TM gap above band 2 of a rectangular photonic crystal of round rods, with plane group p2mg

Light in the plane of an infinite crystal obeys −∇²E = (2πν)² εE, for the field perpendicular to the plane, where ν is 1 over the vacuum wavelength. The cell is spanned by perpendicular vectors of lengths 1 and 1.25. With centres in fractional coordinates, ε = 6 in discs of radius 0.14 centred at (1/4, 1/4) and (3/4, 3/4); ε = 6 in discs of radius 0.09 centred at (0, 1/2) and (1/2, 1/2); and ε = 1 elsewhere. Bound max ν₂(k) and min ν₃(k) over the Brillouin zone.

Bounds, including that on |k|, are rounded outwards (lower ones down, upper ones up). So are the percentages that bound gap/midgap, which come from the printed bounds on ν.

Wave vectors are listed in the reciprocal basis, so exp(2πi G·r) is periodic for integers G = (h, j), and |G|² = h² + 0.64j². The discs fill f = 2×π×0.14²/1.25 ≈ 0.09852 and 2×π×0.09²/1.25 ≈ 0.04072 of the cell. So ε has mean 1.696 and Fourier coefficients 5 × Σ f F S, where F = 2J₁(x)/x at x = 2π|G| × radius, and S is the mean of exp(−2πi G·r) over the centres. These are the first few, with each entry calculated from unrounded values:

G | G² | x | F | S | coefficient
(0, 1) | 0.64 | 0.70, 0.45 | 0.939, 0.975 | 0, −1 | −0.198
(1, 0) | 1 | 0.88, 0.57 | 0.906, 0.961 | 0, 0 | 0
(1, 1) | 1.64 | 1.13, 0.72 | 0.850, 0.936 | −1, 0 | −0.418
(0, 2) | 2.56 | 1.41, 0.90 | 0.772, 0.901 | −1, 1 | −0.197
(1, 2) | 3.56 | 1.66, 1.07 | 0.693, 0.864 | 0, 0 | 0
(2, 0) | 4 | 1.76, 1.13 | 0.660, 0.848 | −1, 1 | −0.152
(2, 1) | 4.64 | 1.89, 1.22 | 0.614, 0.826 | 0, −1 | −0.168

Write [g] for a function's matrix in the kept plane waves. Ritz's method, with [ε], gives upper bounds. By Cauchy–Schwarz, multiplication by a positive g is at least the operator that is [1/g]⁻¹ on those waves and 0 on the rest. Apply that to g = c − ε, with a constant c > 6. The omitted waves then decouple and see ε = c. So replacing [ε] by c − [1/g]⁻¹ gives lower bounds, so long as each omitted wave has |k + G|² ≥ cν².

For example, at k = (0, 1/2) keep the two waves with |k + G|² = 0.16, the next having 1.16. The better standing wave puts 0.1392 + 0.0397 of its square in the discs, so ν₁² ≤ 0.16/(0.1789×6 + 0.8211×1), or ν₁ ≤ 0.291. For ν = 0.268, c ≈ 16.15, and the replacement's larger eigenvalue is c − 1/(0.1789×0.098522 + 0.8211×0.066007) ≈ 2.227, at most |k|²/ν² ≈ 2.228. So ν₁ ≥ 0.268 there.

Symmetry and time reversal leave 1/4 of the zone, a quadrilateral with corners Γ = (0, 0), Y = (0, 1/2), X = (1/2, 0) and S = (1/2, 1/2). There |k| ≤ 0.6404, so c = (least omitted |G| − 0.6404)²/0.72², rounded down, serves up to ν = 0.72. Where a coarse search puts the edges:

waves | next G² | c | ν₂ at Γ | ν₃ at S | time
15 | 4 | 3.56 | ≤ 0.516, no lower bound | ≤ 0.560, no lower bound | 4 ms
47 | 11.56 | 14.6 | [0.492, 0.504] | [0.539, 0.556] | 11 ms
133 | 35.24 | 54.1 | [0.5010, 0.5028] | [0.5514, 0.5529] | 38 ms
353 | 89.96 | 150 | [0.50220, 0.50255] | [0.55242, 0.55275] | 0.4 s

With 353 waves, the symmetry points and corners have:

k | vacuum ν² | ν₂ | ν₃
Γ | 0, 16/25 (×2) | [0.502, 0.503] | [0.625, 0.627]
Y | 4/25 (×2), 29/25 (×4) | [0.316, 0.318] | [0.677, 0.678]
X | 1/4 (×2), 0.89 (×4) | [0.366, 0.367] | [0.653, 0.654]
S | 0.41 (×4) | [0.417, 0.419] | [0.552, 0.553]

The quadratic form is convex in k. So on a triangle, the top Ritz value in the centre's two lowest states is greatest at a corner, and bounds ν₂ from above. Five triangles give ν₂ ≤ 0.5494:

corners | its ν there
Γ, Y, (1/4, 1/4) | 0.5494, 0.3370, 0.4599
Γ, (1/4, 0), (1/4, 1/4) | 0.5231, 0.5021, 0.4675
(1/4, 0), X, (1/4, 1/4) | 0.4923, 0.4039, 0.4959
(1/4, 1/4), Y, S | 0.4631, 0.3310, 0.4807
(1/4, 1/4), X, S | 0.4982, 0.4040, 0.4602

For ν₃, take the lower-bound form, replace it by its tangent in k at the centre, and add a large penalty, of rank two, on its own two lowest states there. The least eigenvalue is then at most ν₃², and concave in k, so it's least at a corner. Five triangles give ν₃ ≥ 0.4939:

corners | its ν there
Γ, Y, (1/4, 1/4) | 0.5771, 0.6592, 0.5865
Γ, X, (1/4, 1/4) | 0.5933, 0.5763, 0.5811
(1/4, 1/4), Y, (1/4, 1/2) | 0.5824, 0.6685, 0.6116
(1/4, 1/4), (1/4, 1/2), S | 0.5916, 0.6060, 0.4987
(1/4, 1/4), X, S | 0.5583, 0.6238, 0.4939

Now bisect the worst cell repeatedly, each half keeping its parent's bound if that is better.

triangles | max ν₂ ≤ | min ν₃ ≥ | gap/midgap ≥ | time
2 + 2 | 0.5908 | 0.4186 | not proved | 0.2 s
5 + 5 | 0.5494 | 0.4939 | not proved | 0.5 s
20 + 20 | 0.5034 | 0.5480 | 8.4% | 2.1 s
80 + 80 | 0.5026 | 0.5492 | 8.8% | 8.6 s

So 0.5026 < ν < 0.5492 has no TM mode. Conversely ν₂ ≥ 0.5022 at Γ and ν₃ ≤ 0.5496 at about (0.461, 0.500), which encloses both edges and limits the ratio to 9.1%. Before rounding, the cutoff's uncertainty in those two levels makes up nearly all of the enclosures' combined width. Those two Ritz states hold 81% and 39% of their electric energy where ε = 6.

TE modes fill this gap: band 2 runs from below 0.372 at Y to above 0.695 at Γ.

With 147 waves and other sizes:

radius | max ν₂ | min ν₃
0.125, 0.075 | [0.528, 0.532] | [0.573, 0.576]
0.135, 0.085 | [0.509, 0.512] | [0.556, 0.559]
0.145, 0.095 | [0.492, 0.495] | [0.538, 0.541]
0.155, 0.105 | [0.476, 0.478] | [0.520, 0.524]

Raising ε anywhere lowers every frequency, so 0.512 < ν < 0.538 stays free of TM modes even if each radius errs independently by up to 0.005.